Enclosing the natural occupation numbers of GeH₃

GeH₃ has three equal bonds from Ge, spaced evenly about the z axis at the polar angle ∠HGez, one of them in the yz plane. It has Ge–H = 1.55 Å and ∠HGez = 72°. Ĥ is the Coulomb Hamiltonian of 7 electrons (28 more are frozen) in 7 orbitals: 7a₁² 5e⁴ 8a₁¹ of Hartree–Fock (ROHF) in cc-pVDZ, and the 3 virtual combinations closest to the STO-3G space. Its rounded integrals define a finite-basis problem, not the continuum one. Energies are in mEh, with totals counted from E(ROHF) = −2077.033 Eh. The spin-averaged Fock levels are 7a₁ −706 (60% on Ge), 5e −472 (60% on H), 8a₁ −139 (93% on Ge), 9a₁ 378 (53% on H) and 6e 431 (61% on Ge). Percentages are uncertified weights of orbitals on sets of like atoms and, below, of vectors in excitations i → a of the ROHF determinant (only the largest are listed).

ψ is the lowest of 404 ²A′ states (in Cs), and n₁ ≥ … ≥ n₇ are the eigenvalues of its spin-summed one-electron density matrix. Given sharp floors L under its energy and β under the next level, bound them from the energies E and occupations of trial states φ: configuration interaction truncated by excitation rank. Bounds are rounded outwards. Widths are taken from the printed bounds; other table entries, intermediate steps and diagnostics use unrounded values.

As an exception, sums of occupations come from their rounded bounds. The margin (±) from Weyl's inequality is rounded up.

The second ²A′ level (90% 5e → 8a₁), rounded down, is β = 178. A verified Cholesky factorization of Ĥ − β plus a rank-one term proves that only ψ lies below it (this step needs the whole matrix, and is not timed below). A converged Temple bound gives L ≈ −41.3404. By Eckart, the angle between φ and ψ has sin²θ ≤ (E − L)/(β − L). Half of any orbital's occupation is a probability, sin²α, and no measurement separates two states by more than their angle, so α moves by at most θ. By min–max this holds for each n_k.

CISD lies 1.1911 above L, so θ ≤ arcsin √(1.1911/219.340) ≈ 0.07376. Its n₅ = 0.0271 has α = 0.1166, so ψ's lies between 2 sin²(0.1166 − θ) and 2 sin²(0.1166 + θ), in [0.003, 0.072]. Its n₃ = 1.9746 has α = 1.4578, so ψ's lies between 2 sin²(1.4578 − θ) and 2 sin²(1.4578 + θ), in [1.931, 1.997]. Weyl's inequality with the trace distance gives only n₅ = 0.0271 ± 0.148, which does not even prove it positive. The last column divides by the uncertified true n₅ = 0.0294.
φ | dimension | ms to find φ | E − L | θ ≤ | true θ (uncertified) | n₃ of φ | of ψ | n₅ of φ | of ψ | width/n₅
ROHF | 1 | <0.1 | 41.3 | 0.450 | 0.19 | 2 | [1.623, 2] | 0 | [0, 0.377] | 13
CIS | 15 | 0.2 | 41.2 | 0.449 | 0.19 | 1.9999 | [1.612, 2] | 0.0001 | [0, 0.388] | 13
CISD | 89 | 0.6 | 1.19 | 0.0738 | 0.026 | 1.9746 | [1.931, 1.997] | 0.0271 | [0.003, 0.072] | 2.3
CISDT | 239 | 3 | 0.779 | 0.0597 | 0.019 | 1.9737 | [1.939, 1.994] | 0.0279 | [0.006, 0.063] | 1.9
CISDTQ | 361 | 6 | 0.00828 | 0.00615 | 0.0017 | 1.9723 | [1.9693, 1.9751] | 0.0294 | [0.0264, 0.0324] | 0.20
CISDTQ5 | 399 | 7 | 0.00332 | 0.00390 | 0.00097 | 1.9722 | [1.9703, 1.9741] | 0.0294 | [0.0275, 0.0313] | 0.13

With CISDTQ5's θ ≤ 0.00390:
occupation | φ's natural orbital | in φ | α | in ψ
n₁ | 100% 7a₁ | 1.9851 | 1.4844 | [1.9837, 1.9865]
n₂, n₃ | 100% 5e | 1.9722 | 1.4527 | [1.9703, 1.9741]
n₄ | 100% 8a₁ | 1.0006 | 0.7857 | [0.992, 1.009]
n₅ | 100% 9a₁ | 0.0294 | 0.1215 | [0.0275, 0.0313]
n₆, n₇ | 100% 6e | 0.0202 | 0.1007 | [0.0186, 0.0219]

The weak occupations, from n₅ on, add up to [0.064, 0.076], while 7 less the others gives [0.056, 0.084]. Between 0.02 and 1.98, a common rule for choosing active orbitals, lie n₂ to n₅, and n₆ and n₇ remain undecided. Lowering L by 0.1 would widen n₅ to [0.019, 0.041], by 1 to [0.005, 0.071] and by 10 to [0, 0.213].

Varying Ge–H, with new orbitals, CISDTQ5 gives:
Ge–H | E − L | β − L | θ ≤ | n₃ of φ | of ψ | n₅ of φ | of ψ
1.30 Å | 0.000890 | 254 | 0.00188 | 1.9835 (5e) | [1.9827, 1.9842] | 0.0160 (9a₁) | [0.0153, 0.0167]
1.55 Å | 0.00332 | 219 | 0.00390 | 1.9722 (5e) | [1.9703, 1.9741] | 0.0294 (9a₁) | [0.0275, 0.0313]
1.80 Å | 0.0117 | 165 | 0.00844 | 1.9515 (5e) | [1.946, 1.957] | 0.0523 (9a₁) | [0.047, 0.058]
2.10 Å | 0.0357 | 96 | 0.0194 | 1.9084 (5e) | [1.891, 1.924] | 0.0901 (9a₁) | [0.074, 0.107]
2.50 Å | 0.0562 | 41 | 0.0372 | 1.8283 (5e) | [1.784, 1.868] | 0.1285 (6e) | [0.094, 0.168]

So n₅ rises at each step up to 2.10 Å.